Borromean windows of AAAAAA and its parts, in two-Yukawa wells

Particles move in the three-dimensional continuum at zero total momentum, with H = Σkᵢpᵢ² + gΣxᵢⱼ v(rᵢⱼ), p = −i∇ and v(r) = 2 exp(−3r)/r − exp(−r)/r. Here k = ħ²/2m is 1/2 for A, and x is 1 for AA. Like particles are bosons. For AAA, AAAA, AAAAA and AAAAAA, numbered as written, bound the critical g above which H has negative spectrum. Which can be bound while none of their parts is?

Bounds are rounded outwards (lower ones down, upper ones up), which can only narrow a proved window. The table's ratios come from the printed bounds, and are also rounded outwards.

Counting nodes at zero energy shows that p² + gv first binds at g₀ ∈ [2.9453, 2.9454]. So a pair binds at g₀(kᵢ + kⱼ)/x, which is in [2.945, 2.946] for AA.
If the kinetic energy T is at least Σaᵢⱼpᵢⱼ², with each pᵢⱼ conjugate to rᵢⱼ, then H ≥ 0 for g ≤ g₀ min(a/x). The naive shares (kᵢ + kⱼ)/(number of bodies − 1) drop each pair's overall motion, and Hall and Post's (kᵢ + kⱼ)(mᵢ + mⱼ)/Σm do not. Shares and their equations are exact rationals, used unrounded, and decimals of a/x are rounded down. In the other direction, a trial state has negative energy above g = ⟨T⟩/⟨−Σxv⟩.

AAA. For AA, the naive a/x = 1/2 gives 1.472, and Hall and Post's 2/3 gives 1.963.

AAAA. For AA, the naive a/x = 1/3 gives 0.981, and Hall and Post's 1/2 gives 1.472.

AAAAA. For AA, the naive a/x = 1/4 gives 0.736, and Hall and Post's 2/5 gives 1.178.

AAAAAA. For AA, the naive a/x = 1/5 gives 0.589, and Hall and Post's 1/3 gives 0.981.

Sums of correlated Gaussians (their number and time in brackets) give upper bounds. The last column is the critical g relative to the g at which one of the cluster's pairs first binds, so it is at most 1.
cluster | critical g ≥ | ≤, small basis | ≤, large basis | ratio
AAA | 1.963 | 2.360 (8, 0.3 s) | 2.353 (32, 4.6 s) | [0.666, 0.799]
AAAA | 1.472 | 1.886 (6, 1.3 s) | 1.879 (28, 32 s) | [0.499, 0.639]
AAAAA | 1.178 | 1.562 (5, 10 s) | 1.552 (12, 58 s) | [0.399, 0.527]
AAAAAA | 0.981 | 1.327 (4, 79 s) | 1.320 (7, 181 s) | [0.332, 0.449]
AAA is bound with no bound part for 2.353 < g ≤ 2.945. AAAA is bound with no bound part for 1.879 < g ≤ 1.963. AAAAA has negative spectrum before any pair does, but AAAA is only excluded up to 1.472, so which of them binds first is undecided. AAAAAA has negative spectrum before any pair does, but AAAAA is only excluded up to 1.178, so which of them binds first is undecided.